Certified correlations of the spin-½ Heisenberg AB₃ chain

Each cell n ∈ ℤ has spins aₙ, bₙ, cₙ and dₙ of length ½ (ħ = 1), and

H = Σₙ [aₙ·bₙ + aₙ·cₙ + aₙ·dₙ + bₙ·aₙ₊₁ + cₙ·aₙ₊₁ + dₙ·aₙ₊₁].

Bound the mean of O = dₙ·bₙ₊₁, averaged over n, in every ground state, and then other correlations.

Bounds, including those on probabilities, are rounded outwards (lower ones down, upper ones up). Widths and probabilities come from the printed bounds.

The spectrum of O runs from −0.75 to 0.25. A matrix-product state of bond dimension χ = 32 has energy at most U = −1.9672 per cell. A ground state of H is a trial state for H + tΣₙO, so if that operator's energy is at least L(t), then t⟨O⟩ ≥ L(t) − U.

For t = 0.5, that operator is the sum of the translates of

K = a₂·b₂ + a₂·c₂ + a₂·d₂ + b₁·a₂ + c₁·a₂ + d₁·a₂ + 0.5 d₁·b₂.

The sectors of K begin at −1.375 for total spin ½, −1.875 for 3/2, −1.875 for 5/2 and 1.625 for 7/2. So ⟨O⟩ ≥ (−1.875 + 1.9672)/0.5 ≥ 0.184.

Averaged over translations, any state's density matrix on the consecutive sites a₁, b₁, c₁, d₁, a₂, b₂, c₂, d₂, a₃, b₃, c₃ (written a₁…c₃) has equal marginals on its first and last seven spins. Minimizing the energy over all such matrices, at round values of t picked with hindsight from the optimization below, gives:

t | L(t) | ⟨O⟩
−10 | −4.452 | ≤ 0.249
−5 | −3.208 | ≤ 0.249
−2 | −2.466 | ≤ 0.250
0.2 | −1.9305 | ≥ 0.183
0.5 | −1.863 | ≥ 0.208
1 | −1.965 | ≥ 0.002

With t optimized for each side, and shown rounded, the interval closes as follows. Each row rests on separate certificates, which are not printed. At infinite t, H drops out, which leaves a bound on O alone, such as an end of its spectrum. Widths are fractions of the operator's spectral range.

best cluster tried of each length, by L(0) | L(0) | best t (lower, upper) | ⟨O⟩ | width | time
a₁…b₂ | −2.391 | 0.896, −∞ | −0.427 to 0.25 | 68% | 0.07 s
b₁…d₂ | −2.00001 | 0.60, −∞ | 0.195 to 0.25 | 5.5% | 0.09 s
a₁…d₂ | −2.00001 | 0.60, −∞ | 0.195 to 0.25 | 5.5% | 0.2 s
b₁…b₃ | −1.990 | 0.5953, −18 | 0.200 to 0.25 | 5.0% | 0.3 s
b₁…c₃ | −1.986 | 0.59, −11 | 0.205 to 0.25 | 4.5% | 0.8 s
a₁…c₃ | −1.979 | 0.58, −4.7 | 0.210 to 0.249 | 3.9% | 2 s

Without any U, a₁…c₃ allows −0.75 to 0.25; with U = −1.49999 (χ = 1), −0.464 to 0.25; with U = −1.828 (χ = 2), −0.017 to 0.25.

The same method bounds other means. The last two columns, from the density matrix that gives L(0) and from the trial state, are uncertified.

operator | spectral range | proved on a₁…c₃ | width | at L(0) | trial state
aₙ·bₙ | 1 | −0.385 to −0.272 | 11% | −0.329 | −0.328
bₙ·cₙ | 1 | 0.238 to 0.25 | 1.2% | 0.250 | 0.250
dₙ·bₙ₊₁ | 1 | 0.210 to 0.249 | 3.9% | 0.240 | 0.231
aₙ·aₙ₊₁ | 1 | 0.184 to 0.237 | 5.3% | 0.214 | 0.197
aₙ·bₙ₊₁ | 1 | −0.253 to −0.141 | 11% | −0.201 | −0.182
dₙ·bₙ₊₂ | 1 | 0.173 to 0.249 | 7.6% | 0.241 | 0.210
aₙ·aₙ₊₂ | 1 | 0.036 to 0.238 | 20% | 0.188 | 0.141
aₙ·bₙ₊₂ | 1 | −0.410 to −0.048 | 36% | −0.316 | −0.166

These averages over n have consequences. The spins aₙ and bₙ are entangled for at least some n, as −0.272 < −0.25, the limit for separable states, and form a singlet with mean probability 52.2 to 63.5%.